Three electrons in a triple well, in one dimension

Three electrons (ħ = m = 1) move in the continuum on the whole line, in the potential v(x) = −5 exp(−(x + 2.5)²) − 4 exp(−x²) − 4 exp(−(x − 2.5)²). They have the softened Coulomb repulsion w(r) = 0.5/√(r² + 1). E is the lowest doublet, and E′ the lowest quartet.

Bounds, including those on v and orbital energies, are rounded outwards (lower ones down, upper ones up). Tabulated gaps come from the printed numbers.

Cutting the line at ±6 with Neumann conditions can only lower E, and v ≥ −0.001 outside. With one, two or three electrons out there, their repulsion dropped and the rest bounded as below, the energy is at least −6.897 − 0.001 = −6.898, −3.662 − 2 × 0.001 = −3.664 or −3 × 0.001 = −0.003. So a lower bound for |x| < 6 holds on the whole line, up to −6.898.

Inside the cuts, orbitals 1 to 4 have energies of at least −3.662, −2.956, −2.765, −1.562. Dropping w gives E ≥ −2 × 3.662 − 2.956 = −10.280.

A preliminary trial state gives E ≤ −9.56. Bazley's inequality w ≥ P[P(w + c)⁻¹P]⁻¹P − c holds for any projection P and shift c > 0. If P keeps the orbital products with energy under the cutoff −9.56 + 3c, all others stay at or above −9.56, and a finite matrix gives the bound. Projected singly, the pairs in the orbitals (1,1,2), even or odd under exchange, would trade means for harmonic means:
pair | number | ⟨w⟩ | 1/⟨1/(w + 0.05)⟩ − 0.05
(1,1) even | 1 | 0.430 | 0.416
(1,2) odd | 1.5 | 0.169 − 0.004 ≈ 0.165 | 0.149
(1,2) even | 0.5 | 0.169 + 0.004 ≈ 0.173 | 0.152
First order is about −10.280 + 0.430 + 1.5 × 0.165 + 0.5 × 0.173 ≈ −9.516. The cutoff −9.41 keeps three doublets and gives −9.583. The best trial state's main configurations in the first eight orbitals have these uncertified weights.
orbitals | energy | in that matrix's lowest state | in the best trial state
(1,1,2) | −2 × 3.662 − 2.956 = −10.280 | 0.8048 | 0.7912
(1,1,3) | −2 × 3.662 − 2.765 = −10.089 | 0.1952 | 0.2077
(1,2,3) | −3.662 − 2.956 − 2.765 = −9.383 | left out | 0.0004
all others | – | under 0.0005 | 0.0007

Rayleigh–Ritz with walls at ±6 gives upper bounds, and gaps are relative to w's effect, 0.712.
c | cutoff | Neumann states | lower | upper | gap | time
0.05 | −9.41 | 3 | −9.583 | −9.565 | 2.5% | 60 ms
0.5 | −8.06 | 12 | −9.5715 | −9.5664 | 0.72% | 60 ms
1 | −6.56 | 37 | −9.5692 | −9.5670 | 0.31% | 70 ms
2 | −3.56 | 157 | −9.56778 | −9.56752 | 0.037% | 0.10 s
3 | −0.56 | 400 | −9.567638 | −9.567575 | 0.0088% | 0.23 s
5 | 5.44 | 1166 | −9.567602 | −9.567589 | 0.0018% | 1.3 s
So −9.567602 ≤ E ≤ −9.567589. Even without w, the enclosures of the orbital energies would leave a gap of 4.2×10⁻⁶. Removing electrons in turn (the least spin is lowest, by Lieb–Mattis) leaves two electrons in [−6.89623, −6.89622], costing 2.671359 to 2.671382, then one electron in [−3.66154, −3.66153], costing 3.23468 to 3.23470.

The same method encloses the other state.
state | bound without w (inside the cuts) | main orbitals and weight | lower | upper | minus E
lowest quartet | −9.383 | (1,2,3), over 99% | −8.881140 | −8.881128 | [0.686449, 0.686474]

Other repulsions give:
w | E | E′ − E
0.05/√(r² + 1) | [−10.20231, −10.20230] | [0.87176, 0.87179]
0.125/√(r² + 1) | [−10.09080, −10.09078] | [0.83543, 0.83547]
0.25/√(r² + 1) | [−9.91064, −9.91060] | [0.78031, 0.78036]
0.75/√(r² + 1) | [−9.23866, −9.23854] | [0.60534, 0.60548]